BN¹¹⁺ at a bond length of 0.3: a short moment bootstrap, with its complete proof

An electron moves around two fixed nuclei on the z axis: A, of charge 7, at z = −0.15, and B, of charge 5, at z = 0.15. Its distances are a from A and b from B. E is the ground-state energy. In atomic units, without the constant Coulomb energy between A and B,
  H = −∇²/2 + V, with V = −7/a − 5/b.
A large variational calculation gives a computed E, which guides the searches but is not used in the proofs. The task is to bound E from both sides without a basis set, by a proof that can be checked by hand.

Use the prolate spheroidal coordinates λ = 10(a + b)/3 and μ = 10(a − b)/3, and let p = λ² − μ², so that λ ≥ 1, −1 ≤ μ ≤ 1 and V = 40μ/(3p) − 80λ/p. The lowest state is unique and has no nodes, so it is a function of λ and μ. With Δ = ∇²,
  |∇λ|² = 400(λ² − 1)/(9p), |∇μ|² = 400(1 − μ²)/(9p), ∇λ·∇μ = 0, Δλ = 800λ/(9p), Δμ = −800μ/(9p).

Let ψ be the lowest state, ⟨X⟩ the mean of X with weight |ψ|², and g = ∇ ln ψ. For any function f, ⟨f(H − E)⟩ = 0, which after integrating by parts reads
  ⟨f|g|²/2 + f(V − E) − Δf/4⟩ = 0.
For any vector field Y, integrating by parts gives
  ⟨Y·g + div Y/2⟩ = 0,
where div(h∇v) = ∇h·∇v + hΔv. Here Y and ∇f must stay bounded near the charges, have no jumps, and grow at most like a power, so that no boundary term is left. The bootstrap keeps a few of these identities, forgets that they come from a wave function, and allows any probability distribution of the configuration and of g that satisfies them. The bound is the lowest energy of any allowed distribution. An identity that this distribution already satisfies can't improve it alone. One that it violates may not either, if other distributions tie with it. To prove a bound, add the identities with multipliers, so that f and Y become sums. Completing the square in g gives
  ⟨f(V − E) − Δf/4 + div Y/2 − |Y|²/(2f)⟩ ≤ 0, provided that f ≥ 0.
So if the function in these brackets is nowhere negative with E₀ in place of E, then (E − E₀)⟨f⟩ ≥ 0, and E ≥ E₀. “Proved” means that this was verified rigorously for all configurations by Bernstein subdivision. Proved bounds are rounded outwards, the window comes from the printed bounds, and its percentage is rounded up. Limits are for ε → 0⁺, and a vanishing probability can still add to a mean that is large there. The distributions are rounded, so they meet even the kept identities only to within about 3% of their terms.

Each round scans a list of 18 simple identities for single additions, taking each f with its matching Y. It also looks for groups, by adding all the identities up to some degree and, if they gain, dropping the least useful in turn. It sets aside additions that gain too little, are numerically doubtful, or would bring more than 6 new identities or 9 in all. Of the rest it keeps the one with the largest estimate of ln(old gap/new gap)/(n + 1), even if another has a better bound. Here n is the number of identities added, and the gap is to the computed E. Any other additions shown are picked afterwards, and only if their bounds are worse and don't nearly tie. The tests on the distributions also come afterwards, and play no part in the choice.

Start with (1) and (2):
  (1) f = 1: ⟨|g|²⟩/2 + 40⟨μ/p⟩/3 − 80⟨λ/p⟩ − E = 0.
  (2) Y = ∇λ: ⟨∇λ·g⟩ + 400⟨λ/p⟩/9 = 0.
With f = 1 and Y = 2.1∇λ, E ≥ −98 is proved.
The allowed distribution with the lowest energy is about this one (computed), which no wave function has:
  probability 1 at λ = 1/ε + 1, μ = 0 (far away, in the midplane), with g = −2.1∇λ
  probability 4.2ε at λ = 1, μ = ε − 1 (at A), with g = −2.1∇λ

Round 1. Some of the candidate identities, tested on this distribution with E = −98:
  (3) Y = μ∇μ: ⟨μ∇μ·g⟩ + 200⟨1/p⟩/9 − 200⟨μ²/p⟩/3 = 0.
    Here the left side is 0 + 47 − 140 ≈ −93.
  (4) Y = ∇μ: ⟨∇μ·g⟩ − 400⟨μ/p⟩/9 = 0.
    Here the left side is 0 + 93.3 ≈ 93.3.
  (5) f = λ: ⟨λ|g|²⟩/2 − 200⟨λ/p⟩/9 − 80⟨λ²/p⟩ + 40⟨λμ/p⟩/3 − E⟨λ⟩ = 0.
    Here the left side tends to +∞.
  (6) Y = λ∇λ: ⟨λ∇λ·g⟩ + 200⟨λ²/p⟩/3 − 200⟨1/p⟩/9 = 0.
    Here the left side tends to −∞.
  (7) f = μ: ⟨μ|g|²⟩/2 + 200⟨μ/p⟩/9 − 80⟨λμ/p⟩ + 40⟨μ²/p⟩/3 − E⟨μ⟩ = 0.
    Here the left side is 0 − 47 + 168 + 28 + 0 ≈ 149.
  (8) Y = μ∇λ: ⟨μ∇λ·g⟩ + 400⟨λμ/p⟩/9 = 0.
    Here the left side is 0 − 93.3 ≈ −93.3.
Adding identities to those kept so far would give (computed):
  (3): E ≥ −48
  (4): E ≥ −72
  (5) and (6): E ≥ −93
  (7) and (8): E ≥ −84
Keep (3). With f = 1 and Y = 1.37∇λ − 0.9μ∇μ, E ≥ −48.5 is proved.
The allowed distribution with the lowest energy is about this one (computed), which no wave function has:
  probability 1 at λ = 1.43, μ = −0.69 (0.11 from A), with g = −1.37∇λ − 0.621∇μ

Round 2. Some of the candidate identities, tested on this distribution with E = −48.5:
  (4) as above.
    Here the left side is −9.2 + 19.5 ≈ 10.3.
  (9) Y = μ²∇μ: ⟨μ²∇μ·g⟩ + 400⟨μ/p⟩/9 − 800⟨μ³/p⟩/9 = 0.
    Here the left side is −4.4 − 19.5 + 18.6 ≈ −5.3.
  (5) as above.
    Here the left side is 44 − 20 − 104 − 8 + 69 ≈ −19.
  (6) as above.
    Here the left side is −58.0 + 86.9 − 14.2 ≈ 14.7.
Adding identities to those kept so far would give (computed):
  (4): E ≥ −45.0
  (9): E ≥ −46.8
  (5) and (6): E ≥ −48.3
Keep (4). The optimum is near f = 1 and Y = 1.3∇λ + (0.362 − 0.603μ)∇μ.
The search goes on, and adds identities in two more rounds. A short proof is then sought for each round in turn, from the last back, and this is the latest round that gives one. The best bound proved along the way, by Bernstein subdivision, is E ≥ −42.949, with f = 1 + 0.011λ² + 0.073μ² and Y = (1.1647 + 0.103λ + 0.08μ²)∇λ + (0.4156 − 0.562μ − 0.1μ²)∇μ.

For a short proof, settle for E₀ = −45.2. Try larger and larger scales for the multipliers, rounding them to whole numbers one at a time and optimizing the rest again. The shortest proof found has f = 20 and Y = 26∇λ + (7 − 12μ)∇μ. Then
  Δf = 0
  div Y = −800(6 − 26λ + 7μ − 18μ²)/(9p)
  |Y|² = 270400(λ² − 1)/(9p) + 400(1 − μ²)(7 − 12μ)²/(9p)
  U = f(V − E₀) − Δf/4 + div Y/2 = 8(1017p − 50(6 + 10λ + μ − 18μ²))/(9p)
No term of f is negative, so it remains to show that 2fU ≥ |Y|². Multiply by D = 9(λ² − μ²), which is positive:
  2DU = −4800 − 8000λ − 800μ + 16272λ² − 1872μ²
  D|Y|² = −250800 − 67200μ + 270400λ² + 38000μ² + 67200μ³ − 57600μ⁴
  N = D(2fU − |Y|²) = 154800 − 160000λ + 51200μ + 55040λ² − 75440μ² − 67200μ³ + 57600μ⁴
N/(Df²) is lowest near λ = 1.5, μ = −0.65, so try simple squares, including some that are small there, along with factors that can't be negative in any configuration, and choose among them by linear programming:
  N = 12480(3 − 2λ)² + 5800(1 − μ)²(2 + 3μ)² + 23600(1 − μ)(2 + 3μ)²/7 + 3600(1 + 2μ)²(1 − μ)²/7 + 5120(λ − 1)² + 160 + 120μ²/7 + 23400μ⁴/7
In the final forms, every term is a product of squares and of factors that are nonnegative in the allowed ranges, so N ≥ 0 everywhere, and E ≥ −45.2.

For an upper bound, try ψ = P exp(−S), with S = αλ and P a polynomial. With the parameters optimized (computed), a constant polynomial gives −40.92.
For one more term in it, 10 candidates are tried. The best, and a few of those that do clearly worse, would give:
  μ: −41.87
  λ: −40.93
  λ³: −40.93
Keep μ.
The other nine are tried for the next term, and are listed in the same way:
  λ³: −41.87
  μ³: −41.88
  μ⁴: −42.55
  μ²: −42.73
  λμ²: −42.63
Keep μ².

Take S = 9λ/7 and P = 7 − 3μ + 3μ². By the variational principle E ≤ ⟨WP² + |∇P|²/2⟩/⟨P²⟩, where ⟨X⟩ is now the mean of X with weight exp(−2S). Here
  W = V + ΔS/2 − |∇S|²/2 = 40(135 − 84λ + 49μ − 135λ²)/(147p)
  P² = 49 − 42μ + 51μ² − 18μ³ + 9μ⁴
  |∇P|²/2 = 200(1 − 4μ + 3μ² + 4μ³ − 4μ⁴)/p
The volume element is proportional to λ² − μ², with μ from −1 to 1 and λ from 1 to ∞. Every integrand is then a polynomial times exp(−kλ), and the integrals Aₙ of λⁿ exp(−kλ) obey Aₙ = A₀ + nAₙ₋₁/k.
With the exact means, ⟨P²⟩ ≈ 64.812 and ⟨WP² + |∇P|²/2⟩ ≈ −2769.2, which proves E ≤ −42.72.

Together, −45.2 ≤ E ≤ −42.72, a window of 2.48. The continuum starts at 0, so the state is bound, and the window is at most 5.9% of its binding energy.